Pairing of 28 active spin-½ fermions in momentum shells of a periodic cube: quasi-spin bounds

The model keeps four levels at ε = 0, 1, 2, 3 (in model units), with room for Ω = 1, 6, 12, 8 time-reversed pairs. All 28 spin-½ fermions are paired (seniority 0). With p_j pairs in level j, and S₊ = Σ S_j₊ creating a pair in any state,
H = 2 p₂ + 4 p₃ + 6 p₄ − G S₊S₋, G = 0.3.
Bound the lowest energy E in this sector.

Bounds are rounded outwards (lower ones down, upper ones up), and the terms that go into them to the safe side. Gaps come from the printed numbers, unless stated otherwise.

The levels are quasi-spins 1/2, 3, 6, 4, with S_j₊S_j₋ = p_j(Ω_j − p_j + 1). The Fermi sea p = (1, 6, 7, 0) gives E ≤ 40 − 0.3·(1·1 + 6·1 + 7·6) = 25.3. The total quasi-spin is ≤ 27/2, so its Casimir gives S₊S₋ ≤ 14·14 = 196 and E ≥ 40 − 0.3·196 = −18.8. The state φ that attains 196 fills each level to 14/27, and has energy (14/27)·108 − 58.8 ≤ −2.8.

Cauchy–Schwarz. Here the hole ordering S₊S₋ = S₋S₊ + 1 does better. With weights w = 0.06, 0.21, 0.43, 0.3 of sum 1, S₋S₊ ≤ Σ S_j₋S_j₊/w_j, so H ≥ Σ f_j(p_j) − 0.3 with convex f_j:
f₁ = −(0.3/0.06)(p + 1)(1 − p), increments 5.0
f₂ = 2 p − (0.3/0.21)(p + 1)(6 − p), increments −3.7, −0.9, 2.0, 4.9, 7.7, 10.6
f₃ = 4 p − (0.3/0.43)(p + 1)(12 − p), increments −3.0, −1.6, −0.2, 1.2, …, 12.4
f₄ = 6 p − (0.3/0.3)(p + 1)(8 − p), increments 0, 2.0, 4.0, 6.0, 8.0, 10.0, 12.0, 14.0
The 14 smallest increments end at 5.0 (next: 5.4) and give p = (1, 4, 6, 3), so E ≥ 0 − 6.29 − 5.31 − 2 − 0.3 ≥ −13.9.

Schur complement. The state φ draws 14 of 27 places without replacement, so its energy variance is (14·13/26)·[504/27 − (108/27)²] ≤ 18.67. Orthogonal to φ the quasi-spin is ≤ 25/2, so S₊S₋ ≤ 13·13 and H ≥ 40 − 0.3·169 = −10.7. The lower root of (−2.8 − E)(−10.7 − E) = 18.67 gives E ≥ −12.7.

Two-level pieces. Write H as a sum of three pieces, each with one step of the spectrum and a share of G, so that E is at least the sum of their minima. With q pairs above level k, a piece is tridiagonal in q, for two quasi-spins that Perron–Frobenius makes maximal.
k | piece | quasi-spins | q | lowest ≥
1 | 2 q − 0.018 S₊S₋ | 1/2, 13 | 13 to 14 | 22.67
2 | 2 q − 0.135 S₊S₋ | 7/2, 10 | 7 to 14 | −7.15
3 | 2 q − 0.147 S₊S₋ | 19/2, 4 | 0 to 8 | −21.99
Piece 1 has diagonal (22.706, 24.724) and off-diagonal −0.018·(√182). Shifted by −22.67, its pivots are 0.0360, 0.42 > 0.
Piece 2 has diagonal (−0.175, 0.34, 1.395, 2.99, 5.125, 7.8, 11.015, 14.77) and off-diagonal −0.135·(√728, 36, √1650, √1760, √1620, √1248, √686). Shifted by 7.15, its pivots are 6.98, 5.59, 4.32, 3.18, 2.18, 1.38, 1.63, 14 > 0.
Summing all three, E ≥ −6.47.

Barta. No off-diagonal element of H is positive, so E is at least the least local energy Hψ/ψ of any ψ > 0. With the amplitude Π x_j^p_j on each placement of the 14 pairs, Hψ/ψ = Σ 2ε_j p_j − G[14 + (Σ p_j/x_j)(Σ (Ω_j − p_j) x_j)]. For x = 1, 0.826, 0.661, 0.51, the five lowest of the 121 fillings p and the highest are
(1, 6, 7, 0): 40 − 0.3·(14 + 18.854·7.385) ≥ −5.98
(1, 5, 0, 8): 58 − 0.3·(14 + 22.74·8.758) ≥ −5.95
(1, 0, 5, 8): 68 − 0.3·(14 + 24.251·9.583) ≥ −5.92
(0, 0, 6, 8): 72 − 0.3·(14 + 24.764·9.922) ≥ −5.92
(1, 6, 0, 7): 54 − 0.3·(14 + 21.99·8.442) ≥ −5.90
(0, 1, 12, 1): 56 − 0.3·(14 + 21.326·8.7) ≥ −3.87
So E ≥ −5.98.

The projected BCS state (S₁₊ + 0.8 S₂₊ + 0.62 S₃₊ + 0.48 S₄₊)¹⁴|0⟩/14! has a squared norm of about 52.9, the t¹⁴ coefficient of (1 + t) (1 + 0.64 t)⁶ (1 + 0.3844 t)¹² (1 + 0.2304 t)⁸. It has ⟨p⟩ ≈ 0.745, 3.89, 6.25, 3.12 and, from unrounded values, Σ 2ε_j⟨p_j⟩ ≤ 51.4695 and ⟨S₊S₋⟩ ≥ 188.4268, so E ≤ 51.4695 − 0.3·188.4268 ≤ −5.058. Barta's least and greatest local energies Hψ/ψ for a converged ψ > 0 (121 components, 20 ms) give −5.061 ≤ E ≤ −5.060, with ⟨p⟩ ≈ 0.745, 3.87, 6.25, 3.14. That upper bound is a gain of 30.36 on the sea, of which this projected state misses 0.0066%.

The column G = 0.3 gives the gap from each lower bound above to −5.060, as a share of that gain. The other two use their own gains, and retuned, unrounded bounds.
method | G = 0.075 | G = 0.3 | G = 1.2 | time
Casimir | 322% | 45% | 9.6% | <1 ms
Cauchy–Schwarz | 67% | 29% | 27% | 90 ms
Schur | 291% | 25% | 0.31% | <1 ms
two-level pieces | 75% | 4.6% | 0.27% | 30 ms
Barta | 49% | 3.0% | 0.16% | 40 ms